Certified bond orders and spin densities of the cation of 1,3,5-trivinylbenzene in the Hubbard model

The neutral parent is C₁₂H₁₂, with the SMILES C=Cc1cc(C=C)cc(C=C)c1. Its 12 carbons, numbered in that order, have one π orbital each, and the 12 bonds are 1–2–…–7, 8–9–10–11, 3–12, 5–8 and 9–12. The Hamiltonian is H = −Σ tᵢⱼhᵢⱼ + U Σ nᵢ↑nᵢ↓, where hᵢⱼ = Σσ (c†ᵢσ cⱼσ + h.c.) hops along a bond. The hopping tᵢⱼ is 1.1 on 1–2, 6–7 and 10–11, 0.9 on 2–3, 5–6 and 9–10, and 1 on the other bonds, with U = 4.

Consider the lowest state of this finite lattice model with 11 π electrons and total spin S = Sᶻ = 1/2, or the equal mixture if there are several. We bound its expectation values of 12 local operators X, such as h₁₂, Sᶻ₄, n₁↑n₁↓ and S₁·S₂. A bond's order is ⟨hᵢⱼ⟩/2.

Bounds are rounded outwards (lower ones down, upper ones up, after a tiny safety margin that can shift even round values). Ratios and percentages come from the printed numbers.

The Hückel levels are ±2.250, ±1.595 (twice), ±0.978 and ±0.690 (twice), so 11 free electrons leave an open shell, with three in the two orbitals at −0.690. A Lanczos vector of spin 1/2 over 731,808 determinants shows that the lowest doublet has ⟨H⟩ ≤ −8.1772, against −6.4312 for the best determinant found, a correlation energy of 1.7460. So that doublet's ⟨X⟩ lies between the least and greatest values over all moments that obey its ceiling on ⟨H⟩, make ⟨A†B⟩ a positive semidefinite matrix, and have ⟨A†Z⟩ = 0 for Z = Σnᵢ − 11 and the total Sᶻ − 1/2 and S⁺. They are also invariant under the six permutations of the atoms that preserve H. A and B run over 1, cᵢσ, nᵢ, nᵢ↑nᵢ↓, cᵢ↑cᵢ↓ and the spins Sᵢ and the families below, together with adjoints, spin-rotated images and i ↔ j.

level | added | moments | ⟨H⟩ ≥ | room under the ceiling | room/correlation energy | seconds for all X
1 | nᵢ↓cᵢ↑ on the 12 atoms | 296 | −9.4369 | 1.2597 | 72% | 3.4
2 | Sᶻᵢcⱼ↑ + S⁻ᵢcⱼ↓ on the 12 bonds | 578 | −8.8052 | 0.6280 | 36% | 11
3 | Sᶻᵢcₖ↑ + S⁻ᵢcₖ↓ on the 15 pairs i, k two bonds apart; c†ⱼ↓cᵢ↑cᵢ↓ on the 12 bonds | 1745 | −8.6253 | 0.4481 | 26% | 140
4 | stationarity conditions, ⟨[H, A†B]⟩ = 0, true of any eigenstate, for A and B of the form cᵢ↑ or nᵢ↓cᵢ↑ | 1813 | −8.5935 | 0.4163 | 24% | 170

Each end of each interval on ⟨X⟩ has its own verified certificate.

X | level 1 | level 2 | level 3 | level 4 | symmetry-averaged trial state
h₁₂ | [0.47, 1.88] | [0.73, 1.77] | [0.848, 1.717] | [1.011, 1.472] | 1.381
h₂₃ | [−0.05, 1.46] | [0.21, 1.28] | [0.268, 1.170] | [0.358, 0.985] | 0.662
h₃₄ | [0.49, 1.27] | [0.64, 1.18] | [0.711, 1.152] | [0.770, 1.072] | 0.964
h₁₂ − h₂₃ | [−0.72, 1.70] | [−0.33, 1.39] | [−0.144, 1.307] | [0.099, 1.100] | 0.719
Sᶻ₁ | [−0.25, 0.32] | [−0.24, 0.31] | [−0.232, 0.300] | [−0.212, 0.288] | 0.054
Sᶻ₂ | [−0.25, 0.31] | [−0.24, 0.30] | [−0.227, 0.281] | [−0.217, 0.224] | −0.011
Sᶻ₃ | [−0.24, 0.30] | [−0.22, 0.28] | [−0.202, 0.259] | [−0.156, 0.203] | 0.027
Sᶻ₄ | [−0.25, 0.31] | [−0.23, 0.30] | [−0.194, 0.289] | [−0.148, 0.278] | 0.096
n₁↑n₁↓ | [−0.01, 0.26] | [0.003, 0.196] | [0.007, 0.177] | [0.041, 0.108] | 0.071
n₃↑n₃↓ | [−0.01, 0.30] | [0.00, 0.22] | [0.017, 0.194] | [0.040, 0.134] | 0.092
S₁·S₂ | [−0.72, 0.72] | [−0.67, −0.20] | [−0.644, −0.267] | [−0.601, −0.312] | −0.517
S₂·S₃ | [−0.67, 0.67] | [−0.45, 0.12] | [−0.351, 0.073] | [−0.329, 0.063] | −0.106

Level 4 proves that bond 1–2 has a higher order than 2–3. No level proves that the spin density on atom 2 is negative, as in the trial state. Subtracting level 4's intervals of h₁₂ and h₂₃ would give [0.026, 1.114], 1.09 times as wide as bounding the difference itself. Stationarity narrows the intervals by 6% for Sᶻ₁ up to 61% for n₁↑n₁↓.

A worse trial state raises the ceiling. At level 3 the interval for h₂₃ then grows like this:

ceiling raised by | room | interval | width/√room
0 | 0.4481 | [0.268, 1.170] | 1.3
0.4 | 0.8481 | [0.084, 1.320] | 1.3
1 | 1.4481 | [−0.133, 1.476] | 1.3
7 | 7.4481 | [−1.257, 1.983] | 1.2

From the first row to the third, the width goes as the room to the power 0.49, near the ½ expected if the least energy at fixed ⟨X⟩ is quadratic in ⟨X⟩.